Weighted cluster bounds for the t–J model on a two-dimensional net with four-rings, hexagons and five sites per cell at n = 4/5

Spin-½ electrons move on an infinite two-dimensional lattice with sites A, B, C, D and E in each cell, and the operators c are projected so that no site is doubly occupied. Each cell's bonds, with the far end's cell offset in brackets, are of three types:
  α: A–C, B–C
  β: A–E, B–E
  γ: D–E, E–D(1,0), E–D(1,1)
Coordination numbers are 2 for A, B and C, 3 for D, and 5 for E.

  H = Σ_bonds [−t T_ij + J(S_i·S_j − (1/4) n_i n_j)],

with T_ij = Σ_σ (c†_iσ c_jσ + h.c.), n_i = n_i↑ + n_i↓ and S_i the spin at i. Here t = 1 and J = 0.3. There are n = 4/5 electrons per site, or 4 per cell, and e is the ground-state energy per site. How well do clusters of 2 to 10 sites bound e from below?

Bounds are rounded outwards (lower ones down, upper ones up), and levels are rounded down unless marked “about”. Unless stated otherwise, gaps and percentages come from the printed numbers.

Single bonds. Sharing each site's terms equally among its bonds writes H − μ Σ n_i, with μ = 2.2, as a sum of two-site operators h.
  α, 2 per cell (1 = A, 2 = C): h = −T_12 + 0.3 S_1·S_2 − 0.075 n_1 n_2 − 1.1(n_1 + n_2). With N = 0 to 2 electrons the lowest levels are 0, −2.1 and −2.5.
  β, 2 per cell (1 = A, 2 = E): h = −T_12 + 0.3 S_1·S_2 − 0.075 n_1 n_2 − 1.1 n_1 − 0.44 n_2. The levels are 0, −1.8231 and −1.84.
  γ, 3 per cell (1 = D, 2 = E): h = −T_12 + 0.3 S_1·S_2 − 0.075 n_1 n_2 − (11/15) n_1 − 0.44 n_2. The levels are 0, −44/75 − (13/75)√34 ≥ −1.5974 and −221/150.
A cell has ⟨Σ n_i⟩ = 4, so e ≥ [2 × (−2.5) + 2 × (−1.84) + 3 × (−1.5974) + 2.2 × 4]/5 ≥ −0.9345.

Upper bounds come from trial states. Uncorrelated sites, filled at random, have energy −0.0672. A Fermi sea with one fixed spin direction on each site in a tripled cell (a net spin of 0.33 per site, densities that differ by up to 0.15 on equivalent sites) gives e ≤ −0.4924. Separate strips holding 20/21 of the bonds, in matrix-product states of bond dimension 120, give e ≤ −0.5528. A gap is the distance from a lower bound to −0.5528, relative to the energy −0.0672 + 0.5528 = 0.4856 gained over the uncorrelated sites.

Anderson's clusters. Averaging a ground state over the lattice's symmetries keeps its energy and gives equivalent terms equal means. The equivalent sites are A ~ B. So if a cluster operator h has the same total coefficient, for each type of term, as one cell of H − μ Σ n_i, then 5e − 4μ = ⟨h⟩, which is at least the lowest level λ of h over all sectors of particle number and Sᶻ. Each bound has its own best μ, and a cluster's means refer to a mixture of the lowest states of h with the right density. Several clusters (I, II, …) may share h, and then their λ add. In equal sharing, each of them counts once for every symmetric copy that it has per cell. The table gives the lower bound on e when each total is shared equally, and when the shares are optimized. Sites are named by position, so B10 is site B of cell (1,0).
row | sites | shape | bonds | largest sector | equal weights | optimized | gap | seconds
(a) | A00 C00 E00; A00 D00 E00 | path; path | 1α 1β; 1β 1γ | 6 | −0.8915 | −0.8464 | 60% | 0.1
(b) | A00 C00 E00; E00 E01 D11 | path; path | 1α 1β; 2γ | 6 | −0.8473 | −0.8394 | 59% | <0.1
(c) | A00 C00 D00 E00 | path | 1α 1β 1γ | 12 | −0.8288 | −0.8288 | 57% | <0.1
(d) | A00 B00 C00 D00 E00 | 4-ring, one dangling site | 2α 2β 1γ | 30 | −0.8033 | −0.8033 | 52% | <0.1
(e) | A00 B00 C00 D00 E00 D10 | 4-ring, two dangling sites | 2α 2β 2γ | 90 | −0.7068 | −0.7068 | 32% | <0.1
(f) | A00 B00 C00 D00 E00 D10 D11 | 4-ring, three dangling sites | 2α 2β 3γ | 210 | −0.6513 | −0.6513 | 20% | 0.1
(g) | A00 B00 C00 E00 A01 B01 E01 D11 | 4-ring, four dangling sites | 2α 4β 2γ | 560 | −0.7302 | −0.7037 | 31% | 0.6
(h) | A00 B00 C00 D00 E00 E01 D10 D11 | 4-ring, four dangling sites | 2α 2β 4γ | 560 | −0.6617 | −0.6344 | 17% | 0.7
(i) | A00 B00 C00 E00 A01 B01 C01 E01 D11 | two 4-rings | 4α 4β 2γ | 1680 | −0.7001 | −0.7001 | 30% | 0.6
(j) | A00 B00 C00 D00 E00 E01 D10 D11 E11 | 4-ring, five dangling sites | 2α 2β 5γ | 1680 | −0.6878 | −0.6284 | 16% | 2
(k) | A00 B00 C00 E00 A01 B01 C01 E01 D11 E11 | two 4-rings, one dangling site | 4α 4β 3γ | 4200 | −0.6726 | −0.6646 | 23% | 4
With equal weights (g), (h), (i), (j) and (k) each lose to some smaller cluster. Optimized, (h) with 8 sites beats every equal-weight row. At equal size, optimized (j) beats (i) despite having fewer bonds.

Number the sites as listed, from 1. Row (a) has bonds α 12, β 13 in I and β 13, γ 23 in II. Its optimized weights, at μ = 2.43, round to
  h on I = −2 T_12 − 0.25 T_13 + 0.6 S_1·S_2 + 0.61 S_1·S_3 − 0.15 n_1 n_2 + 0.19 n_1 n_3 − 1.44 n_1 − 2.43 n_2 − 0.16 n_3.
  h on II = −1.75 T_13 − 3 T_23 − 0.01 S_1·S_3 + 0.9 S_2·S_3 − 0.34 n_1 n_3 − 0.225 n_2 n_3 − 3.42 n_1 − 2.43 n_2 − 2.27 n_3.
With 0, 1, 2, … electrons the lowest levels are about 0.00, −4.00, −4.588, −4.595 on I; 0.00, −5.99, −9.361, −9.360 on II. The proved minima give e ≥ [−4.5951 − 9.3606 + 2.43 × 4]/5 ≥ −0.8472. A separate certificate, not shown, has less rounded coefficients, and its own minima over all particle numbers give −0.8464.

Row (b) has bonds α 12, β 13 in I and γ 13 23 in II. Its optimized weights, at μ = 2.05, round to
  h on I = −2 T_12 − 2 T_13 + 0.6 S_1·S_2 + 0.6 S_1·S_3 − 0.15 n_1 n_2 − 0.15 n_1 n_3 − 4.1 n_1 − 2.05 n_2 − 0.91 n_3.
  h on II = −3(T_13 + T_23)/2 + 0.9(S_1·S_3 + S_2·S_3)/2 − 0.225(n_1 n_3 + n_2 n_3)/2 − 2.05 n_3 − 1.14(n_1 + n_2)/2.
The levels are about 0.00, −5.93, −7.962, −7.960 on I; 0.00, −3.56, −4.435, −3.87 on II. The proved minima give e ≥ [−7.9618 − 4.4355 + 2.05 × 4]/5 ≥ −0.8395. A separate certificate with less rounded coefficients gives −0.8394.

Row (j) has bonds α 13 23, β 15 25, γ 45 57 58 68 89. In its certificate, at μ = 1.18, h is the sum over rows of the coefficient times the average of the operators.
operators | equal share | mean at equal shares (uncertified) | optimized coefficient, rounded
T_ij on γ bonds, total −3:
  T_45, T_57 | 2/5 | 0.48 | −1.2
  T_58 | 1/5 | 0.29 | −1.26
  T_68, T_89 | 2/5 | 0.68 | −0.54
S_i·S_j on γ bonds, total 0.9:
  S_4·S_5, S_5·S_7 | 2/5 | −0.06 | 0.43
  S_5·S_8 | 1/5 | −0.01 | 0.49
  S_6·S_8, S_8·S_9 | 2/5 | −0.20 | −0.02
n_i n_j on γ bonds, total −0.225:
  n_4 n_5, n_5 n_7 | 2/5 | 0.39 | −0.22
  n_5 n_8 | 1/5 | 0.27 | −0.455
  n_6 n_8, n_8 n_9 | 2/5 | 0.29 | 0.45
n_i on D, total −1.18:
  n_4, n_7 | 2/3 | 0.86 | −0.24
  n_8 | 1/3 | 0.56 | −0.94
n_i on E, total −1.18:
  n_5 | 1/3 | 0.52 | −0.73
  n_6, n_9 | 2/3 | 0.72 | −0.45
The terms that leave no choice add −2(T_13 + T_23)/2 − 2(T_15 + T_25)/2 + 0.6(S_1·S_3 + S_2·S_3)/2 − 0.15(n_1 n_3 + n_2 n_3)/2 + 0.6(S_1·S_5 + S_2·S_5)/2 − 0.15(n_1 n_5 + n_2 n_5)/2 − 2.36(n_1 + n_2)/2 − 1.18 n_3.
The levels are about 0.00, −3.31, −5.74, −7.02, −7.64, −7.80, −7.860, −7.862, −7.79, −7.26. The proved minimum gives e ≥ [−7.8625 + 1.18 × 4]/5 = −0.6285. A separate certificate with less rounded coefficients gives −0.6284. Equal weights let ⟨T_68⟩ exceed ⟨T_58⟩ by 0.39, and the optimum brings both to about 0.48.

Reweighting (j) gains 0.0594, or 44% of its gap at equal weights. By the unrounded bounds of separate runs, reweighting only n_i gives 46% of that gain, only T_ij gives 30%, only S_i·S_j gives 20% and only n_i n_j gives 14%. Reweighting all but n_i gives 98%, all but T_ij gives 95%, all but S_i·S_j gives 84% and all but n_i n_j gives over 99%.

The gap 0.0756 of (j) splits among the terms of H by the difference of their uncertified means:
term | coefficient per site | mean in the bound | in the best trial state | part of the gap
T_ij on α bonds | −0.4 | 0.1912 | 0.2668 | −0.0302
T_ij on β bonds | −0.4 | 0.3306 | 0.4123 | −0.0327
T_ij on γ bonds | −0.6 | 0.4829 | 0.2921 | 0.1145
S_i·S_j on α bonds | 0.12 | −0.3680 | −0.2009 | 0.0201
n_i n_j on α bonds | −0.03 | 0.7612 | 0.6898 | 0.0021
S_i·S_j on β bonds | 0.12 | −0.0668 | −0.0498 | 0.0020
n_i n_j on β bonds | −0.03 | 0.5336 | 0.4976 | 0.0011
S_i·S_j on γ bonds | 0.18 | −0.1104 | −0.0950 | 0.0028
n_i n_j on γ bonds | −0.045 | 0.4224 | 0.5135 | −0.0041

Result: −0.6284 ≤ e ≤ −0.5528, a gap of 16%. The lower bound comes from the separate certificate for row (j). The best mean-field energy found, −0.4924, is too high by 0.0604 to 0.1360.